Quenched free energy of a disordered antiferromagnetic Ising chain in a field

Ising spins ± sit on an infinite chain. A step adds a spin, with weight x if it differs from the last one, times u if it is +. Steps are independently of type A with x = 4 or B with x = 3, with probabilities 2/3 and 1/3, and u = 2 throughout. Bound γ = lim ⟨ln Z⟩/N = −βf per step.

Bounds are rounded outwards (lower ones down, upper ones up), as are the least and greatest ratios below. Gaps come from the printed numbers.

The state is the last spin, + or −. From the old state (row) to the new (column), the transfer matrices are A = [2 4; 8 1] and B = [2 3; 6 1].

By Jensen, averaging Z itself bounds γ from above: (2/3)A + (1/3)B = [6 11; 22 3]/3 has the characteristic polynomial 9λ² − 27λ − 224 and top eigenvalue (9 + √977)/6 ≈ 6.7095, so γ ≤ 1.9036. Multiplying each type's matrix by some c > 0 only adds ⟨ln c⟩ to γ, but can improve this annealed bound (Morita). Annealing shifts the types' frequencies to 0.713 and 0.287, and c = (4, 5) counters that. It gives [26 47; 94 13]/3, with eigenvalue (39 + √17841)/6 ≈ 28.7617, and subtracting (2/3) ln 4 + (1/3) ln 5 leaves γ ≤ 1.8984. Such weights on runs of 2, 3 and 4 steps give 1.8983665, 1.8983665 and 1.8983665. From below, ln Z is convex in the entries' logarithms, so each entry may be replaced by its geometric mean: [2 3.63424; 7.26848 1] has eigenvalue 6.66386, and γ ≥ 1.8966.

End the product of matrices with the column e = (3, 4), which doesn't change γ. A step M after the k steps W multiplies Z by a weighted mean of the ratios of WMe's components to We's, whatever came earlier. So the mean logarithms of the least and greatest ratio bound γ.
k = 0: Ae = (22, 28): 7 to 22/3; Be = (18, 22): 11/2 to 6. So (2/3) ln 7 + (1/3) ln(11/2) ≤ γ ≤ (2/3) ln(22/3) + (1/3) ln 6, or 1.865 ≤ γ ≤ 1.926.
k = 1: AAe = (156, 204): 78/11 to 51/7; ABe = (124, 166): 62/11 to 83/14; BAe = (128, 160): 64/9 to 80/11; BBe = (102, 130): 17/3 to 65/11. So (4/9) ln(78/11) + (2/9) ln(62/11) + (2/9) ln(64/9) + (1/9) ln(17/3) ≤ γ ≤ (4/9) ln(51/7) + (2/9) ln(83/14) + (2/9) ln(80/11) + (1/9) ln(65/11), or 1.883 ≤ γ ≤ 1.917.
k = 2: AAAe = (1128, 1452): 121/17 to 94/13; AABe = (912, 1158): 193/34 to 76/13; ABAe = (896, 1184): 592/83 to 224/31; ABBe = (724, 946): 473/83 to 181/31; BAAe = (924, 1140): 57/8 to 231/32; BABe = (746, 910): 91/16 to 373/64; BBAe = (736, 928): 464/65 to 368/51; BBBe = (594, 742): 371/65 to 99/17. So 1.888 ≤ γ ≤ 1.907.
k = 3: AAAAe = (8064, 10476): 336/47 to 873/121; AAABe = (6456, 8454): 269/47 to 5.823; AABAe = (6528, 8352): 136/19 to 7.213; AABBe = (5232, 6738): 109/19 to 5.819; ABAAe = (6408, 8532): 801/112 to 7.207; ABABe = (5132, 6878): 5.727 to 5.810; ABBAe = (5184, 6816): 7.160 to 7.206; ABBBe = (4156, 5494): 5.740 to 5.808; BAAAe = (6612, 8220): 551/77 to 137/19; BAABe = (5298, 6630): 883/154 to 221/38; BABAe = (5344, 6560): 7.163 to 656/91; BABBe = (4286, 5290): 5.745 to 529/91; BBAAe = (5268, 6684): 7.157 to 7.203; BBABe = (4222, 5386): 5.736 to 5.804; BBBAe = (4256, 5344): 7.164 to 7.203; BBBBe = (3414, 4306): 569/99 to 5.804. The unrounded ratios give 1.8938 ≤ γ ≤ 1.9038.

Gaps are relative to the plain annealed bound's excess over the last row's midpoint, 0.0052.
k | sequences | γ ≥ | γ ≤ | gap | time
3 | 16 | 1.8938 | 1.9038 | 192% | <0.01 s
4 | 32 | 1.8953 | 1.9009 | 108% | <0.01 s
5 | 64 | 1.8970 | 1.9000 | 58% | <0.01 s
6 | 128 | 1.8974 | 1.8992 | 35% | <0.01 s
7 | 256 | 1.89796 | 1.89886 | 17% | <0.01 s
8 | 512 | 1.89809 | 1.89859 | 9.6% | <0.01 s
10 | 2,048 | 1.89828 | 1.89844 | 3.1% | <0.01 s
12 | 8,192 | 1.898342 | 1.898387 | 0.87% | 0.03 s
14 | 32,768 | 1.898359 | 1.898373 | 0.27% | 0.1 s
16 | 131,072 | 1.8983642 | 1.8983683 | 0.079% | 0.6 s
18 | 524,288 | 1.8983657 | 1.8983670 | 0.025% | 2 s

The periodic chain ABA = [136 122; 244 113] grows at 1.8984 per step, above γ. Long pure stretches, with eigenvalues (3 + √129)/2 and (3 + √73)/2, give 1.8984, above γ.